Ternary alloy on the stretched triangular lattice: how to share the energy among clusters

The infinite stretched triangular lattice consists of the integer points (x, y) with x + y even, with metric R² = x² + 5y². Each site holds an atom X, Y or Z. An X or Y has the energy −μ, and a pair of them has V, labelled by its symmetry class and species. Z has no energy.

class | R² | example | pairs per site
1 | 4 | (0,0) to (2,0) | 1
2 | 6 | (0,0) to (1,1) | 2

Bound the ground-state energy per site, E₀, for (V₁_XX, V₁_YY, V₁_XY, V₂_XX, V₂_YY, V₂_XY, μ_X, μ_Y) = (12, 8, −7, 10, 10, 3, 3, 13), (4, 1, 4, 1, 1, −2, 2, 5) and (5, 4, −3, 2, 2, −1, 5, 1).

With θ and P the fractions of sites and of ordered pairs that hold those species, the energy per site is E = V₁_XX P₁_XX + V₁_YY P₁_YY + 2V₁_XY P₁_XY + 2V₂_XX P₂_XX + 2V₂_YY P₂_YY + 4V₂_XY P₂_XY − μ_X θ_X − μ_Y θ_Y. If a cluster's energy ε averages to E over its symmetry images, then E₀ ≥ min ε. Equal shares divide each coefficient by the number of such terms in the cluster. Optimized shares, from a linear program, move weight between terms that are congruent under the lattice's symmetries. Consistent marginals also allow differences of congruent products that are not in H, which average to zero too. Every bound is checked exactly on all states. The clusters need not be nested, and a site's letter also stands for its value.

sites | cluster | terms in θ_X, θ_Y, P₁_XX, P₁_YY, P₁_XY, P₂_XX, P₂_YY, P₂_XY | states up to symmetry
4 | a (1,−1), b (0,0), c (2,0), d (1,1) | 4, 4, 1, 1, 2, 4, 4, 8 | 36
5 | a (0,0), b (2,0), c (1,1), d (0,2), e (2,2) | 5, 5, 2, 2, 4, 4, 4, 8 | 81
6 | a (0,0), b (2,0), c (−1,1), d (3,1), e (0,2), f (2,2) | 6, 6, 2, 2, 4, 4, 4, 8 | 216
7 | a (0,0), b (2,0), c (−1,1), d (1,1), e (3,1), f (0,2), g (2,2) | 7, 7, 4, 4, 8, 8, 8, 16 | 648

The 4-site cluster can be checked by hand. The table below lists its states up to symmetry, with their sums of the terms in θ_X, θ_Y, P₁_XX, P₁_YY, P₁_XY, P₂_XX, P₂_YY, P₂_XY, and their energies.
For (12, 8, −7, 10, 10, 3, 3, 13), equal shares for (θ_X, θ_Y, P₁_XX, P₁_YY, P₁_XY, P₂_XX, P₂_YY, P₂_XY) are (−3/4, −13/4, 12, 8, −7, 5, 5, 3/2), which gives ε₁ ≥ −11. Adding −3(aˣ + dˣ) + 3(bˣ + cˣ) − (1/2)(aʸ + dʸ) + (1/2)(bʸ + cʸ) (aˣ is 1 if a holds X, and otherwise 0), which averages to 0, gives ε₁′ ≥ −15/2.
For (4, 1, 4, 1, 1, −2, 2, 5), equal shares are (−1/2, −5/4, 4, 1, 4, 1/2, 1/2, −1), which gives ε₂ ≥ −13/2. Adding (3/4)(aʸ + dʸ) − (3/4)(bʸ + cʸ) − (3/4)(aʸbˣ + aʸcˣ + bˣdʸ + cˣdʸ) + (3/4)(aˣbʸ + aˣcʸ + bʸdˣ + cʸdˣ), which averages to 0, gives ε₂′ ≥ −5.
For (5, 4, −3, 2, 2, −1, 5, 1), equal shares are (−5/4, −1/4, 5, 4, −3, 1, 1, −1/2), which gives ε₃ ≥ −6. Adding −(aʸ + dʸ) + (bʸ + cʸ), which averages to 0, gives ε₃′ ≥ −5.

abcd | sums of its terms | 4ε₁ | 4ε₁′ | 4ε₂ | 4ε₂′ | 4ε₃ | 4ε₃′
ZZZZ | 0, 0, 0, 0, 0, 0, 0, 0 | 0 | 0 | 0 | 0 | 0 | 0
ZZZX | 1, 0, 0, 0, 0, 0, 0, 0 | −3 | −15 | −2 | −2 | −5 | −5
ZZZY | 0, 1, 0, 0, 0, 0, 0, 0 | −13 | −15 | −5 | −2 | −1 | −5
ZZXZ | 1, 0, 0, 0, 0, 0, 0, 0 | −3 | 9 | −2 | −2 | −5 | −5
ZZXX | 2, 0, 0, 0, 0, 1, 0, 0 | 14 | 14 | −2 | −2 | −6 | −6
ZZXY | 1, 1, 0, 0, 0, 0, 0, 1 | −10 | 0 | −11 | −11 | −8 | −12
ZZYZ | 0, 1, 0, 0, 0, 0, 0, 0 | −13 | −11 | −5 | −8 | −1 | 3
ZZYX | 1, 1, 0, 0, 0, 0, 0, 1 | −10 | −20 | −11 | −11 | −8 | −4
ZZYY | 0, 2, 0, 0, 0, 0, 1, 0 | −6 | −6 | −8 | −8 | 2 | 2
ZXXZ | 2, 0, 1, 0, 0, 0, 0, 0 | 42 | 66 | 12 | 12 | 10 | 10
ZXXX | 3, 0, 1, 0, 0, 2, 0, 0 | 79 | 91 | 14 | 14 | 13 | 13
ZXXY | 2, 1, 1, 0, 0, 0, 0, 2 | 41 | 63 | −1 | −4 | 5 | 1
ZXYZ | 1, 1, 0, 0, 1, 0, 0, 0 | −44 | −30 | 9 | 6 | −18 | −14
ZXYX | 2, 1, 0, 0, 1, 1, 0, 1 | −21 | −19 | 5 | 5 | −21 | −17
ZXYY | 1, 2, 0, 0, 1, 0, 1, 1 | −31 | −19 | 2 | −1 | −17 | −17
ZYYZ | 0, 2, 0, 1, 0, 0, 0, 0 | 6 | 10 | −6 | −12 | 14 | 22
ZYYX | 1, 2, 0, 1, 0, 0, 0, 2 | 15 | 7 | −16 | −16 | 5 | 13
ZYYY | 0, 3, 0, 1, 0, 0, 2, 0 | 33 | 35 | −7 | −10 | 21 | 25
XZZX | 2, 0, 0, 0, 0, 0, 0, 0 | −6 | −30 | −4 | −4 | −10 | −10
XZZY | 1, 1, 0, 0, 0, 0, 0, 0 | −16 | −30 | −7 | −4 | −6 | −10
XZXX | 3, 0, 0, 0, 0, 2, 0, 0 | 31 | 19 | −2 | −2 | −7 | −7
XZXY | 2, 1, 0, 0, 0, 1, 0, 1 | 7 | 5 | −11 | −11 | −9 | −13
XZYX | 2, 1, 0, 0, 0, 0, 0, 2 | −7 | −29 | −17 | −14 | −15 | −11
XZYY | 1, 2, 0, 0, 0, 0, 1, 1 | −3 | −15 | −14 | −11 | −5 | −5
XXXX | 4, 0, 1, 0, 0, 4, 0, 0 | 116 | 116 | 16 | 16 | 16 | 16
XXXY | 3, 1, 1, 0, 0, 2, 0, 2 | 78 | 88 | 1 | −2 | 8 | 4
XXYX | 3, 1, 0, 0, 1, 2, 0, 2 | 2 | −8 | 1 | 4 | −24 | −20
XXYY | 2, 2, 0, 0, 1, 1, 1, 2 | −8 | −8 | −2 | −2 | −20 | −20
XYYX | 2, 2, 0, 1, 0, 0, 0, 4 | 24 | 4 | −26 | −20 | −4 | 4
XYYY | 1, 3, 0, 1, 0, 0, 2, 2 | 42 | 32 | −17 | −14 | 12 | 16
YZZY | 0, 2, 0, 0, 0, 0, 0, 0 | −26 | −30 | −10 | −4 | −2 | −10
YZXY | 1, 2, 0, 0, 0, 0, 0, 2 | −17 | −9 | −20 | −20 | −11 | −19
YZYY | 0, 3, 0, 0, 0, 0, 2, 0 | 1 | −1 | −11 | −8 | 5 | 1
YXXY | 2, 2, 1, 0, 0, 0, 0, 4 | 40 | 60 | −14 | −20 | 0 | −8
YXYY | 1, 3, 0, 0, 1, 0, 2, 2 | −18 | −8 | −5 | −8 | −16 | −20
YYYY | 0, 4, 0, 1, 0, 0, 4, 0 | 60 | 60 | −8 | −8 | 28 | 28

For (12, 8, −7, 10, 10, 3, 3, 13), take species Y at (0,0); species X at (0,2); otherwise species Z, with periods (4,0), (2,2) (4-site cell). Its moments (θ_X, θ_Y, P₁_XX, P₁_YY, P₁_XY, P₂_XX, P₂_YY, P₂_XY) are (1/4, 1/4, 0, 0, 1/4, 0, 0, 0), so E₀ ≤ −15/2. The table gives a lowest state of each cluster under equal shares, and its lower bounds. Gaps, in brackets, are relative to the ordering energy (a uniformly random configuration’s energy minus this one’s), 10/9 + 15/2 = 155/18. Consistent marginals gain nothing over optimized shares on these clusters.

sites | lowest state | equal | optimized
4 | ZXYZ | −11 (41%) | −15/2
5 | XYZXY | −67/5 (69%) | −15/2
6 | XYZZXY | −37/3 (56%) | −9 (17%)
7 | XYYZZXY | −59/7 (11%) | −15/2

So E₀ = −15/2. On 4 sites equal shares pick ZXYZ, which, averaged over the cluster's symmetries, gives ⟨bˣ⟩ = 1/2 but ⟨aˣ⟩ = 0, although these are congruent.

For (4, 1, 4, 1, 1, −2, 2, 5), take species Y where x ≡ 0 mod 2; otherwise species X (2-site cell). Its moments are (1/2, 1/2, 1/2, 1/2, 0, 0, 0, 1/2), so E₀ ≤ −5. Gaps, in brackets, are relative to the ordering energy, −4/3 + 5 = 11/3. Consistent marginals gain nothing over optimized shares on these clusters.

sites | lowest state | equal | optimized
4 | XYYX | −13/2 (41%) | −5
5 | YYXYY | −37/5 (65%) | −5
6 | YYXXYY | −7 (55%) | −5
7 | YYXXXYY | −73/14 (5.8%) | −5

So E₀ = −5. On 4 sites equal shares pick XYYX, which gives ⟨aˣbʸ⟩ = 1 but ⟨aʸbˣ⟩ = 0.

For (5, 4, −3, 2, 2, −1, 5, 1), take species Y where x − y ≡ 0 mod 4; otherwise species X (2-site cell). Its moments are (1/2, 1/2, 0, 0, 1/2, 1/4, 1/4, 1/4), so E₀ ≤ −5. Gaps, in brackets, are relative to the ordering energy, −11/9 + 5 = 34/9. Consistent marginals gain nothing over optimized shares on these clusters. An entry “same” repeats the bound to its left.

sites | lowest state | equal | optimized
4 | XXYX | −6 (26%) | −5
5 | XYZXY | −27/5 (11%) | −5
6 | XYYXXY | −8 (79%) | same
7 | XYXYXXY | −37/7 (7.6%) | −5

So E₀ = −5. On 4 sites equal shares pick XXYX, which gives ⟨bʸ⟩ = 1/2 but ⟨aʸ⟩ = 0.

The linear programs for the two largest clusters took 0.08 s on 6 sites and 0.3 s on 7 sites.